Building the Kantorovich potential of three electrons on 7 sites of a square lattice

A finite lattice model has three electrons, at most one per site. The sites are A (1,0), B (2,0), C (0,1), D (1,1), E (2,1), F (1,2), G (2,2):

    A B
  C D E
    F G

The gate-screened pair energy 200(1/r − 1/√(r² + 36)) is rounded to w = 167, 109, 68, 58 at squared distances r² = 1, 2, 4, 5. The mean occupations are ρ = A 0.2, B 0.3, C 0.2, D 0.4, E 0.5, F 0.5, G 0.9. A plan is a mixture of configurations (lists of occupied sites) with these means, and V is the least mean repulsion of any plan. No quantum state with these occupations has less.

The pair energies are
    B   C   D   E   F   G
A 167 109 167 109  68  58
B      58 109 167  58  68
C         167  68 109  58
D             167 167 109
E                 109 167
F                     167

Given any potential u on the sites, call a configuration's repulsion minus its sum of u its net energy. If c is the lowest of the 35 net energies, averaging gives V ≥ c + Σ u_i ρ_i. Start from the Hartree potential Σ_{j≠i} w_ij ρ_j, rounded: u = A 279, B 262, C 247, D 365, E 357, F 324, G 254. The lowest is AEF, with c = 286 − 279 − 357 − 324 = −674, so V ≥ −674 + 898.9 = 224.9.

If every lowest configuration has at most k electrons in a set S, but ρ(S) > k, raising u on S by δ gains δ(ρ(S) − k), until a fuller configuration ties. Each step scans many sets for an S with a large gain. It lists the configurations that are lowest, then one that ties with them soonest and its present net energy.
1. S = G has ρ = 0.9 but gets none from AEF. BDG has 1 there, at 286 − 262 − 365 − 254 = −595, so δ = 79. Now u = (279, 262, 247, 365, 357, 324, 333), c = −674, V ≥ 296.
2. S = DEFG has ρ = 2.3 but gets 2 from AEF, BDG. DEG has 3 there, at 443 − 365 − 357 − 333 = −612, so δ = 62. Now u = (279, 262, 247, 427, 419, 386, 395), c = −798, V ≥ 314.6.
3. S = CFG has ρ = 1.6 but gets 1 from AEF, BDG, DEG. CEG has 2 there, at 293 − 247 − 419 − 395 = −768, so δ = 30. Now u = (279, 262, 277, 427, 419, 416, 425), c = −828, V ≥ 332.6.
4. S = BEFG has ρ = 2.2 but gets 2 from AEF, BDG, CEG, DEG. EFG has 3 there, at 443 − 419 − 416 − 425 = −817, so δ = 11. Now u = (279, 273, 277, 427, 430, 427, 436), c = −850, V ≥ 334.8.
5. S = CDF has ρ = 1.1 but gets 1 from AEF, BDG, CEG, DEG, EFG. CEF has 2 there, at 286 − 277 − 430 − 427 = −848, so δ = 2. Now u = (279, 273, 279, 429, 430, 429, 436), c = −852, V ≥ 335.
6. S = ACDFG has ρ = 2.2 but gets 2 from AEF, BDG, CEF, CEG, DEG, EFG. AFG has 3 there, at 293 − 279 − 429 − 436 = −851, so δ = 1. Now u = (280, 273, 280, 430, 430, 430, 437), c = −854, V ≥ 335.2.

The lowest configurations can now be mixed into ρ, and such a plan attains the bound:
probability | configuration | repulsion | sum of u
0.3 | BDG | 109 + 68 + 109 = 286 | 1140
0.2 | AFG | 68 + 58 + 167 = 293 | 1147
0.2 | EFG | 109 + 167 + 167 = 443 | 1297
0.1 | CEF | 68 + 109 + 109 = 286 | 1140
0.1 | CEG | 68 + 58 + 167 = 293 | 1147
0.1 | DEG | 167 + 109 + 167 = 443 | 1297
Hence V = 0.3·286 + 0.2·293 + 0.2·443 + 0.1·286 + 0.1·293 + 0.1·443 = 335.2, which is 114.44 below the mean field, Σ_{i<j} w_ij ρ_i ρ_j = 449.64. Relative to that 114.44, the gap was 96% initially, 34% after step 1, 2.3% after step 3 and 0.17% after step 5.

Since c doesn't depend on ρ, the same u is a tangent bound for every other density:
charge moved | tangent bound | exact | an optimal plan
0.1 from D to B | 335.2 − 0.1·157 = 319.5 | 320.2 | 0.3 BDG + 0.2 CEG + 0.2 EFG + 0.1 AEF + 0.1 AFG + 0.1 BFG
0.3 from B to F | 335.2 + 0.3·157 = 382.3 | 382.3 | 0.3 DFG + 0.2 AFG + 0.2 EFG + 0.1 CEF + 0.1 CEG + 0.1 DEG
0.3 from G to A | 335.2 − 0.3·157 = 288.1 | 292.2 | 0.4 AEF + 0.3 BDG + 0.1 AFG + 0.1 CDG + 0.1 CEG
0.4 from F to D | 335.2 + 0.4·0 = 335.2 | 343.4 | 0.3 BDG + 0.3 DEG + 0.1 ADG + 0.1 AEF + 0.1 CDG + 0.1 CEG